A sum of squares for the transverse-field Ising model on a strip of four triangles

Each site has a spin ½ with Pauli matrices X, Y, Z, and a string is a product of these. Enclose the lowest eigenvalue E₀ of
  (a) H = 2Z₁Z₂ + 2Z₁Z₃ + 2Z₂Z₃ + 2Z₂Z₄ + Z₃Z₄ + 2Z₃Z₅ + 2Z₄Z₅ + 2Z₄Z₆ + 2Z₅Z₆ − 2X₁ − 2X₂ − 3X₃ − 3X₄ − 2X₅ − 2X₆
  (b) H = −3Z₁Z₂ + 2Z₁Z₃ − Z₂Z₃ + 2Z₂Z₄ − 3Z₃Z₄ + 2Z₃Z₅ − Z₄Z₅ + 2Z₄Z₆ − 3Z₅Z₆ − 2X₁ − 2X₂ − 2X₃ − 2X₄ − 2X₅ − 2X₆

Bounds are rounded outwards (lower ones down, upper ones up). Unless stated otherwise, percentages come from the rounded numbers as printed.

(a) Giving each term its own lowest eigenvalue, E₀ ≥ −31. The aim is to write the energy as a constant plus squares A†A, whose means cannot be negative. H is unchanged by the site permutation (1 6)(2 5)(3 4). Average the ground state over the group that this generates, and write ≃ between operators that then have equal means. Then H ≃ 4Z₁Z₂ + 4Z₁Z₃ + 4Z₂Z₃ + 4Z₂Z₄ + Z₃Z₄ − 4X₁ − 4X₂ − 6X₃. In A†A, two strings with real coefficients leave a cross term only if they commute, and a relative factor i reverses that. Take
  A₁ = 8 + 5Z₄Z₆ + 5Z₅Z₆ − 5X₆ − 2iY₄Z₆ − 2iY₅Z₆
    A₁†A₁ = 147 + 80Z₄Z₆ + 80Z₅Z₆ − 80X₆ + 50Z₄Z₅ − 20X₄ − 20X₅ + 20Y₄Y₆ + 20Y₅Y₆ + 8Y₄Y₅ ≃ 147 + 80Z₁Z₃ + 80Z₁Z₂ − 80X₁ + 50Z₂Z₃ − 20X₃ − 20X₂ + 20Y₁Y₃ + 20Y₁Y₂ + 8Y₂Y₃
  A₂ = 11 + 2Z₂Z₃ + 5Z₂Z₄ + Z₃Z₄ − 11X₂ + 4iY₁Z₂ + 2iY₂Z₃
    A₂†A₂ = 292 + 98Z₂Z₃ + 114Z₂Z₄ + 42Z₃Z₄ − 234X₂ − 2X₂Z₃Z₄ − 88Y₁Y₂
  A₃ = 10Z₃ + Z₄ + 5Z₅ + 2iY₁ + iY₂ − 10iY₃
    A₃†A₃ = 231 + 20Z₃Z₄ + 100Z₃Z₅ − 200X₃ + 10Z₄Z₅ + 4Y₁Y₂ − 40Y₁Y₃ − 20Y₂Y₃ ≃ 231 + 20Z₃Z₄ + 100Z₂Z₄ − 200X₃ + 10Z₂Z₃ + 4Y₁Y₂ − 40Y₁Y₃ − 20Y₂Y₃
Let W = 4A₁†A₁ + A₂†A₂ + 2A₃†A₃, and compare it with the energy term by term:
operator | coefficient in W | in 80H
Z₁Z₂ | 4·80 = 320 | 320
Z₁Z₃ | 4·80 = 320 | 320
Z₂Z₃ | 4·50 + 98 + 2·10 = 318 | 320
Z₂Z₄ | 114 + 2·100 = 314 | 320
Z₃Z₄ | 42 + 2·20 = 82 | 80
X₁ | 4·(−80) = −320 | −320
X₂ | 4·(−20) − 234 = −314 | −320
X₃ | 4·(−20) + 2·(−200) = −480 | −480
Y₁Y₃ | 4·20 + 2·(−40) = 0 | 0
Y₁Y₂ | 4·20 − 88 + 2·4 = 0 | 0
Y₂Y₃ | 4·8 + 2·(−20) = −8 | 0
X₂Z₃Z₄ | −2 | 0
1 | 4·147 + 292 + 2·231 = 1342 | 0
So 80H ≃ W − 1342 + 2Z₂Z₃ + 6Z₂Z₄ − 2Z₃Z₄ − 6X₂ + 8Y₂Y₃ + 2X₂Z₃Z₄. As ⟨W⟩ ≥ 0 and no string's mean exceeds 1 in size, E₀ ≥ (−1342 − 2 − 6 − 2 − 6 − 8 − 2)/80 = −171/10 = −17.1.

For an upper bound, take these blocks side by side (unnormalized, with Z = 1 on ↑):
  2|↑↑↑⟩ + 3|↑↑↓⟩ + 5|↑↓↑⟩ + 3|↑↓↓⟩ + 3|↓↑↑⟩ + 5|↓↑↓⟩ + 3|↓↓↑⟩ + 2|↓↓↓⟩ on sites 1, 2 and 4, with ⟨X₁⟩ = ⟨X₄⟩ = 42/47, ⟨Z₁⟩ = ⟨Z₂⟩ = ⟨Z₄⟩ = 0, ⟨X₂⟩ = 38/47, ⟨Z₁Z₂⟩ = ⟨Z₂Z₄⟩ = −21/47
  2|↑↑↑⟩ + 3|↑↑↓⟩ + 5|↑↓↑⟩ + 3|↑↓↓⟩ + 3|↓↑↑⟩ + 5|↓↑↓⟩ + 3|↓↓↑⟩ + 2|↓↓↓⟩ on sites 3, 5 and 6, with ⟨X₃⟩ = ⟨X₆⟩ = 42/47, ⟨Z₃⟩ = ⟨Z₅⟩ = ⟨Z₆⟩ = 0, ⟨X₅⟩ = 38/47, ⟨Z₃Z₅⟩ = ⟨Z₅Z₆⟩ = −21/47
A term's mean is the product of its parts' means in the blocks. This gives ⟨H⟩ = 2·(−21/47) + 2·(−21/47) + 2·(−21/47) + 2·(−21/47) − 2·(42/47) − 2·(38/47) − 3·(42/47) − 3·(42/47) − 2·(38/47) − 2·(42/47) = −740/47 ≤ −15.7446.

Hence −17.1 ≤ E₀ ≤ −15.7446, a gap of 8.6% of the trial energy's depth below the spectrum's mean (at 0). Numerically (uncertified) E₀ ≈ −16.5273, so the upper bound has 58% of the slack. Of the unrounded lower bound's slack in the ground state, in shares rounded to add up, the squares in turn hold 26%, 15%, 16%, and the leftover terms 43%.

(b) Term by term, E₀ ≥ −31. Average as before. Then H ≃ −6Z₁Z₂ + 4Z₁Z₃ − 2Z₂Z₃ + 4Z₂Z₄ − 3Z₃Z₄ − 4X₁ − 4X₂ − 4X₃. Take
  A₁ = 4 + Z₁Z₃ − 6X₂ − 2iZ₁Y₂ + 2iY₂Z₃ + iY₂Z₄
    A₁†A₁ = 62 − 48X₂ − 12Z₁X₂Z₃ − 24Z₁Z₂ + 24Z₂Z₃ + 12Z₂Z₄ − 4Z₁Z₄ + 4Z₃Z₄
  A₂ = 10 − 3Z₃Z₄ + 6Z₃Z₅ − 3Z₄Z₅ − 8X₃ + 3iY₁Z₃ − 4iY₃Z₄
    A₂†A₂ = 243 − 160Z₃Z₄ + 138Z₃Z₅ − 96Z₄Z₅ − 136X₃ − 48Y₁Y₃ ≃ 243 − 160Z₃Z₄ + 138Z₂Z₄ − 96Z₂Z₃ − 136X₃ − 48Y₁Y₃
  A₃ = 4 − 2Z₁Z₂ + 2Z₁Z₃ − 2X₁ − iY₂Z₃ − iZ₁Y₃
    A₃†A₃ = 30 − 16Z₁Z₂ + 16Z₁Z₃ − 16X₁ − 8Z₂Z₃ + 4Z₁X₂Z₃ − 4X₃ + 4Y₁Y₃
Let W = 4A₁†A₁ + A₂†A₂ + 12A₃†A₃:
operator | in W | in 48H
Z₁Z₂ | 4·(−24) + 12·(−16) = −288 | −288
Z₁Z₃ | 12·16 = 192 | 192
Z₂Z₃ | 4·24 − 96 + 12·(−8) = −96 | −96
Z₂Z₄ | 4·12 + 138 = 186 | 192
Z₃Z₄ | 4·4 − 160 = −144 | −144
X₁ | 12·(−16) = −192 | −192
X₂ | 4·(−48) = −192 | −192
X₃ | −136 + 12·(−4) = −184 | −192
Z₁X₂Z₃ | 4·(−12) + 12·4 = 0 | 0
Z₁Z₄ | 4·(−4) = −16 | 0
Y₁Y₃ | −48 + 12·4 = 0 | 0
1 | 4·62 + 243 + 12·30 = 851 | 0
So 48H ≃ W − 851 + 6Z₂Z₄ − 8X₃ + 16Z₁Z₄. Thus E₀ ≥ (−851 − 6 − 8 − 16)/48 = −881/48 ≥ −18.3542.

For an upper bound, take these blocks side by side:
  |↑⟩ + 4|↓⟩ on site 1, with ⟨X₁⟩ = 8/17, ⟨Z₁⟩ = −15/17
  |↑⟩ + 4|↓⟩ on site 2, with ⟨X₂⟩ = 8/17, ⟨Z₂⟩ = −15/17
  5|↑⟩ + |↓⟩ on site 3, with ⟨X₃⟩ = 5/13, ⟨Z₃⟩ = 12/13
  5|↑⟩ + |↓⟩ on site 4, with ⟨X₄⟩ = 5/13, ⟨Z₄⟩ = 12/13
  |↑⟩ + 4|↓⟩ on site 5, with ⟨X₅⟩ = 8/17, ⟨Z₅⟩ = −15/17
  |↑⟩ + 4|↓⟩ on site 6, with ⟨X₆⟩ = 8/17, ⟨Z₆⟩ = −15/17
This gives ⟨H⟩ = −3·(−15/17)·(−15/17) + 2·(−15/17)·(12/13) − (−15/17)·(12/13) + 2·(−15/17)·(12/13) − 3·(12/13)·(12/13) + 2·(12/13)·(−15/17) − (12/13)·(−15/17) + 2·(12/13)·(−15/17) − 3·(−15/17)·(−15/17) − 2·(8/17) − 2·(8/17) − 2·(5/13) − 2·(5/13) − 2·(8/17) − 2·(8/17) ≤ −17.4175.

Hence −18.3542 ≤ E₀ ≤ −17.4175, a gap of 5.4% of the trial energy's depth below the spectrum's mean (at 0). Numerically E₀ ≈ −17.7301, so the lower bound has 67% of the slack. The squares hold 17%, 39%, 11%, and the leftover terms 33%.